Bounds on the charge dispersion of a superconducting island with Josephson energy −30 cos φ − 1.2 cos 2φ + 2.4 cos 4φ

A superconducting island has H = 4(n − g)² + V in units of its charging energy e²/2C, with V = −30 cos φ − 1.2 cos 2φ + 2.4 cos 4φ. The phase φ has period 2π, and n = −i d/dφ counts Cooper pairs, with no cut-off. The offset charge is g. V has local minima of −28.8 at φ ≈ ±0.199; a local maximum of −28.8 at φ = 0; a local maximum of 31.2 at φ = π. Bound the charge dispersion, Δ, which is the ground energy at g = ½ minus that at g = 0.

Bounds, including derived ones, are rounded outwards (lower ones down, upper ones up). The relative width of Δ's interval comes from the printed numbers.

Gauging g away makes ψ periodic at g = 0 and antiperiodic at g = ½. Let E₀ be the lowest periodic level, and E₊ and E₋ the lowest even and odd antiperiodic ones, so that Δ = min(E₊, E₋) − E₀. In z = cos φ, V = 19.2z⁴ − 21.6z² − 30z + 3.6. Each of these states has the sign of a known function G, so μₜ = ∫zᵗ Gψ dφ are moments of a positive measure (Handy and Bessis). Write (H − E)Gh = GR, with primes for d/dz. Then ∫GRψ = 0 for h = zᵗ is their recursion, and their Hankel minors are nonnegative.
For E₀, with G = 1 and μ₀ = 1:
  R = (4z² − 4)h″ + 4zh′ + (19.2z⁴ − 21.6z² − 30z + 3.6 − E)h
  19.2μₜ₊₄ − 21.6μₜ₊₂ − 30μₜ₊₁ + [0.4(10t² + 9) − E]μₜ − 4t(t − 1)μₜ₋₂ = 0
  μ₄ = (−18 + 5E + 150μ₁ + 108μ₂)/96
  μ₅ = (−38μ₁ + 5Eμ₁ + 150μ₂ + 108μ₃)/96
  μ₆ = (158 + 45E + 1350μ₁ + 188μ₂ + 40Eμ₂ + 1200μ₃)/768
  μ₂μ₄ − μ₃² = (−18μ₂ + 5Eμ₂ + 150μ₁μ₂ + 108μ₂² − 96μ₃²)/96 ≥ 0
For E₊, with G = cos(φ/2) and μ₀ = 1:
  R = (4z² − 4)h″ + (8z − 4)h′ + (19.2z⁴ − 21.6z² − 30z + 4.6 − E)h
  19.2μₜ₊₄ − 21.6μₜ₊₂ − 30μₜ₊₁ + [0.2(20t² + 20t + 23) − E]μₜ − 4tμₜ₋₁ − 4t(t − 1)μₜ₋₂ = 0
  μ₄ = (−23 + 5E + 150μ₁ + 108μ₂)/96
  μ₅ = (20 − 63μ₁ + 5Eμ₁ + 150μ₂ + 108μ₃)/96
  μ₆ = (113 + 45E + 1670μ₁ − 172μ₂ + 40Eμ₂ + 1200μ₃)/768
  μ₂μ₄ − μ₃² = (−23μ₂ + 5Eμ₂ + 150μ₁μ₂ + 108μ₂² − 96μ₃²)/96 ≥ 0
For E₋, with G = sin(φ/2) and μ₀ = 1:
  R = (4z² − 4)h″ + (8z + 4)h′ + (19.2z⁴ − 21.6z² − 30z + 4.6 − E)h
  19.2μₜ₊₄ − 21.6μₜ₊₂ − 30μₜ₊₁ + [0.2(20t² + 20t + 23) − E]μₜ + 4tμₜ₋₁ − 4t(t − 1)μₜ₋₂ = 0
  μ₄ = (−23 + 5E + 150μ₁ + 108μ₂)/96
  μ₅ = (−20 − 63μ₁ + 5Eμ₁ + 150μ₂ + 108μ₃)/96
  μ₆ = (113 + 45E + 1030μ₁ − 172μ₂ + 40Eμ₂ + 1200μ₃)/768
  μ₂μ₄ − μ₃² = (−23μ₂ + 5Eμ₂ + 150μ₁μ₂ + 108μ₂² − 96μ₃²)/96 ≥ 0

An h with R > 0 contradicts this, and so excludes E. For G = 1 and E = −19,
  h = −z² − z + 0.4
  h′ = −2z − 1
  h″ = −2
  R = −19.2z⁶ − 19.2z⁵ + 29.28z⁴ + 51.6z³ − 17.24z² − 38.6z + 17.04
R is positive for −1 < z < 1, with minimum 0.22 at z ≈ 0.597. Here h changes sign at z ≈ 0.306. Kept only where h < 0, so that hR < 0, the test function is a trial state of energy below E, so E₀ < −19.
For G = cos(φ/2) and E = −24,
  h = z² + 0.7z + 0.44
  h′ = 2z + 0.7
  h″ = 2
  R = 19.2z⁶ + 13.44z⁵ − 13.152z⁴ − 45.12z³ + 22.096z² + 4.42z + 1.784
R is positive for −1 < z < 1, with minimum 0.12 at z ≈ 0.861. As h > 0 too, the local energy E + R/h exceeds E, and E₊ > −24 (Barta).
The table has the best bounds found as more moments are used, each with an exactly checked h. Diagonalization guides the search for E.

moments up to | E₀ | E₊ | E₋ | Δ | seconds
z⁴ | [−28.9, 31.6] | [−27.9, 32.4] | [−27.9, 32.3] | ≤ 61.2 | 0.09
z⁶ | [−24.0, −20.3] | [−23.9, −21.8] | [−12.6, 1.5] | ≤ 2.2 | 0.08
z⁸ | [−23.6, −22.3] | [−23.41, −22.58] | [−9.7, −7.3] | ≤ 1.02 | 0.09
z¹⁰ | [−22.983, −22.928] | [−22.963, −22.947] | [−9.06, −8.74] | ≤ 0.036 | 0.1
z¹² | [−22.9587, −22.9491] | [−22.9566, −22.9508] | [−8.924, −8.909] | ≤ 0.0079 | 0.2
z¹⁶ | [−22.954010, −22.953981] | [−22.953974, −22.953957] | [−8.915127, −8.915096] | [0.000007, 0.000053] | 0.3
z²⁰ | [−22.953995040, −22.953994996] | [−22.953964716, −22.953964691] | [−8.915113596, −8.915113560] | [0.000030280, 0.000030349] | 0.4
z²⁴ | [−22.9539950183, −22.9539950180] | [−22.9539647046, −22.9539647038] | [−8.9151135757, −8.9151135755] | [0.0000303134, 0.0000303145] | 0.3

The last interval for Δ has a width of 3.6×10⁻⁵ times its midpoint. At g = ½ the ground state is even about φ = 0 in this gauge, and the first excitation energy lies in [14.0388511281, 14.0388511291].

The same method gives Δ as the capacitance is scaled, with V and the unit of energy kept. The factors 2 and 3 were not tried, as diagonalization gives too small a Δ there.

factor | Δ
0.5 | [0.003350311, 0.003350326]
1 | [0.0000303134, 0.0000303145]